Temple's bound with a proved gap for a 15-site piece of the square lattice in the Hubbard model

The sites, with one orbital each, lie on a square grid:

 1   2   3   4   5
 6   7   8   9  10
11  12  13  14
        15

The 21 nearest-neighbour bonds are 1–2–3–4–5, 6–7–8–9–10, 11–12–13–14, 1–6, 2–7, 3–8, 4–9, 5–10, 6–11, 7–12, 8–13, 9–14 and 13–15. The Hamiltonian is H = −t Σ hᵢⱼ + U Σ nᵢ↑nᵢ↓, where hᵢⱼ = Σσ (c†ᵢσ cⱼσ + h.c.) hops along a bond. Here t = 1 and U = 4, so energies are in units of t.

With four electrons and total spin 1, this finite lattice model has 5,460 multiplets, with energies E₀ ≤ E₁ ≤ …. We bound E₀ from both sides, using only products of the Hamiltonian with vectors.

Bounds are rounded outwards: lower ones (including Temple's ρ) down, and upper ones (the mean energies) up. Differences and percentages come from the printed numbers.

Temple's inequality says that a state with mean energy m and variance σ² gives E₀ ≥ m − σ²/(ρ − m), provided that m < ρ ≤ E₁. It follows from ⟨(H − E₀)(H − ρ)⟩ ≥ 0. A Ritz value for E₁ is an upper bound, so it can't serve as ρ. But the repulsion is positive, so no level Eⱼ falls as U grows, and at U = 0 all are known. The one-electron levels are ±3.1254, ±2.2843, ±1.8234, ±1.3023, ±0.7425, ±0.5705, ±0.3411 and 0. Listing their occupations from the lowest up, the free triplets begin:

level | occupations | energy
E₀ | 211 | −10.3585
E₁ | 2101 | −9.8374
E₂ | 121 | −9.5174
E₃ | 2011 | −9.3765
E₄ | 21001 | −9.2776
E₅ | 210001 | −9.1056

The free E₁ gives ρ = −9.838, but at U = 4 the best trial state has m = −9.785144, which is above it. So start from E₂ ≥ −9.518 and raise U in steps, with the start and the steps planned from the numerical low spectrum up to the final U. Eⱼ ≥ x means that at most j levels lie below x, so finding i of them in a window under x leaves at most j − i below the window, there and at all larger U. Residuals verify each value to 10⁻⁴ (0.02 s in all, without the planning).

U | known | eigenvalues found below that | conclusion
1.85 | E₂ ≥ −9.518 | −9.5213 | E₁ ≥ −9.522

So ρ = −9.522 is valid at U = 4. The trial states are Lanczos vectors grown from the free ground triplet, which has Σ⟨nᵢ↑nᵢ↓⟩ = 0.0041 + 0.0169 + 0.0159 + 0.0139 + 0.0020 + 0.0103 + 0.0359 + 0.0344 + 0.0279 + 0.0025 + 0.0026 + 0.0166 + 0.0396 + 0.0069 + 0.0010 = 0.2305, and so m ≈ −10.3585 + 4×0.2305. The tridiagonal matrix begins with −9.44, −0.31, −2.36, −1.98, −1.28 on its diagonal and 1.68, 2.72, 3.28, 3.71 beside it. Lehmann's bound is Temple's for the vector of the same Krylov space that makes it highest. Widths are shares of the 0.349 that m gains in all.

Lanczos steps | m ≥ E₀ | σ² | ρ − m | Temple | width | Lehmann | width
0 | −9.436 | 2.84 | −0.086 | no bound | – | no bound | –
1 | −9.737 | 0.2285 | 0.215 | −10.80 | 305% | −10.73 | 285%
2 | −9.771 | 0.0550 | 0.249 | −10.00 | 66% | −9.95 | 51%
3 | −9.7804 | 0.0196 | 0.2584 | −9.857 | 22% | −9.832 | 15%
4 | −9.783 | 0.00654 | 0.261 | −9.809 | 7.4% | −9.800 | 4.9%
6 | −9.78485 | 0.000891 | 0.26285 | −9.7883 | 0.99% | −9.7870 | 0.62%
8 | −9.785059 | 0.000216 | 0.263059 | −9.78589 | 0.24% | −9.78549 | 0.12%
10 | −9.78510 | 0.000087 | 0.26310 | −9.78544 | 0.097% | −9.78524 | 0.040%
12 | −9.785130 | 0.000044 | 0.263130 | −9.78530 | 0.049% | −9.785179 | 0.014%
15 | −9.785144 | 0.0000090 | 0.263144 | −9.785179 | 0.010% | −9.785156 | 0.0034%

Taking E₀ ≈ −9.785144, after two steps the upper bound is off by 0.014 and Temple's by 0.21. The inequality allows the admixed states to sit at ρ, 0.263 above E₀, while their typical excitation energy σ²/(m − E₀) is 0.0550/0.014 ≈ 3.9. The numerical E₁ ≈ −9.310 in place of ρ would narrow Temple's last bracket by a factor of 1.81. Temple's last bound is −9.785179, and Lehmann's best gives −9.785156 ≤ E₀ ≤ −9.785144. This triplet is nondegenerate, with the next at least 0.263144 higher.